The monomer–dimer gas on a three-dimensional net with coordination 4 and 5

The infinite net has sites A, B and C in each cell (r₁,r₂,r₃). The bonds are A–A(0,0,1), A–B(0,−1,0), A–C, A–C(0,0,−1), B–B(1,0,0), B–C, C–C(1,0,0) and their translates, where a bare letter means cell 0. Dimers cover bonds, no two sharing a site, with activity z = 1. Bound the pressure p = lim (ln Z)/N per site.

Bounds are rounded outwards (lower ones down, upper ones up). Gaps and percentages come from the printed numbers.

By Heilmann–Lieb the matching polynomial's roots are real, with squares x ≤ 4(5 − 1) = 16. So p is the mean of g(x) = ½ ln(1 + x), whose derivatives alternate in sign. By Godsil, ⟨xᵏ⟩ counts closed walks of length 2k on the tree of self-avoiding paths.

From A, the paths of 1, 2, … steps number 5, 19, 66, 238, 852, and the closed walks of 2, 4, … steps 5, 5² + 4×4 + 3 = 44, 5³ + 2×5×19 + 4×4² + 3² + 66 = 454, then 5064 and 59220.
From B, the paths of 1, 2, … steps number 4, 14, 54, 196, 702, and the closed walks of 2, 4, … steps 4, 4² + 2×4 + 2×3 = 30, 4³ + 2×4×14 + 2×4² + 2×3² + 54 = 280, then 2932 and 32922.
From C, the paths of 1, 2, … steps number 5, 19, 68, 238, 852, and the closed walks of 2, 4, … steps 5, 5² + 4×4 + 3 = 44, 5³ + 2×5×19 + 4×4² + 3² + 68 = 456, then 5114 and 60122.
With one ring of 3 bonds per cell, the mean first departs from that on the tree of all non-reversing paths at k = 3: 1196/3 − 6×1/3 = 1190/3.

For k = 0, 1, …, the moments mₖ = ⟨xᵏ⟩ begin 1, 14/3, 118/3, 1190/3, 4370, 152264/3, 1831810/3, 7533288. The means of (16 − x)xᵏ begin 34/3, 106/3, 698/3, 5930/3, 57496/3, 604414/3.

A Gauss, Radau or Lobatto rule replaces the spectrum by a few weighted nodes with the same moments up to order K, fixing none, one or both ends of x's range as nodes. The others are the roots of a polynomial that is orthogonal under the weight which vanishes at those ends. The rule integrates a Hermite interpolant of g, whose remainder has one sign, so rules with a node at 0 give lower bounds and the others upper bounds.
K = 1: Lobatto gives (17/24) g(0) + (7/24) g(16), so p ≥ 0.413.
   Gauss gives g(14/3), so p ≤ 0.868.
K = 2: Radau gives (79/177) g(0) + (98/177) g(59/7), so p ≥ 0.621.
   Radau gives (578/657) g(53/17) + (79/657) g(16) ≈ 0.623 + 0.170, so p ≤ 0.793.
K = 3: Lobatto gives (781/2094) g(0) + 0.5699 g(349/53) + (57/998) g(16) ≈ 0 + 0.577 + 0.081, so p ≥ 0.658.
   Gauss, from the roots of 79x² − 959x + 1368, gives 0.6588 g(1.651) + 0.3412 g(10.49) ≈ 0.321 + 0.417, so p ≤ 0.738.
K = 4: Radau, from the roots of 171x² − 2695x + 8180, gives 0.28476 g(0) + 0.48599 g(4.104) + 0.22925 g(11.66) ≈ 0 + 0.396 + 0.291, so p ≥ 0.687.
   Radau, from the roots of 781x² − 7977x + 8836, gives 0.58362 g(1.2641) + 0.38767 g(8.9497) + 0.02871 g(16) ≈ 0.2385 + 0.4453 + 0.0407, so p ≤ 0.725.
K = 5: Lobatto, from the roots of 35344x² − 488859x + 1241827, gives 0.2529 g(0) + 0.45528 g(3.353) + 0.27699 g(10.48) + 0.014852 g(16) ≈ 0 + 0.3348 + 0.3380 + 0.0210, so p ≥ 0.693.
   Gauss, from the roots of 27952x³ − 542143x² + 2570623x − 1759576, gives 0.4726 g(0.8205) + 0.3640 g(6.200) + 0.1634 g(12.37) ≈ 0.142 + 0.359 + 0.212, so p ≤ 0.713.
K = 6: Radau, from the roots of 879788x³ − 20255660x² + 131212697x − 208063109, gives 0.2090 g(0) + 0.38978 g(2.3531) + 0.279754 g(7.82260) + 0.1215 g(12.85) ≈ 0 + 0.23579 + 0.30456 + 0.15967, so p ≥ 0.7000.
   Radau, from the roots of 2512196x³ − 43866148x² + 181405157x − 103167577, gives 0.42995 g(0.67447) + 0.3567 g(5.301) + 0.20557 g(11.486) + 0.007794 g(16) ≈ 0.11082 + 0.32829 + 0.25949 + 0.01104, so p ≤ 0.7097.

Gaps are relative to the last row's midpoint, p ≈ 0.704, and some odd K are skipped.
K | p ≥ | p ≤ | gap/p
6 | 0.7000 | 0.7097 | 1.4%
7 | 0.7016 | 0.7067 | 0.72%
8 | 0.7032 | 0.7059 | 0.38%
10 | 0.70407 | 0.70485 | 0.11%
12 | 0.70432 | 0.70456 | 0.034%
13 | 0.70435 | 0.70449 | 0.020%
These rules and 13 exact moments took 3 s. The Mayer series begins 7/3 − 59/6 + 595/9 − 2185/4 ≈ −487.6, with growing terms. Over a range of z, K = 8 gives:
z | p ≥ | p ≤
1/4 | 0.329219 | 0.329249
1/2 | 0.49675 | 0.49716
1 | 0.7032 | 0.7059
2 | 0.940 | 0.952
4 | 1.200 | 1.230
10 | 1.563 | 1.636

The covered share of the sites is ρ = ⟨zx/(1 + zx)⟩. Its derivatives in x alternate too, and the rules without the top node are Padé approximants. These are the first few.
ρ ≤ 14z/(3 + 14z) ≤ 0.8236
ρ ≥ 98z/(21 + 177z) ≥ 0.4949
ρ ≤ (1106z + 4104z²)/(237 + 2877z + 4104z²) ≤ 0.7219
ρ ≥ (2394z + 17552z²)/(513 + 8085z + 24540z²) ≥ 0.6019
ρ ≤ (391328z + 4291666z² + 5278728z³)/(83856 + 1626429z + 7711869z² + 5278728z³) ≤ 0.6777
K = 13 gives 0.65056 ≤ ρ ≤ 0.65150. The Bethe approximation, which ignores rings, gives p ≈ 0.70521, and that lies 0.10% of p above the upper bound.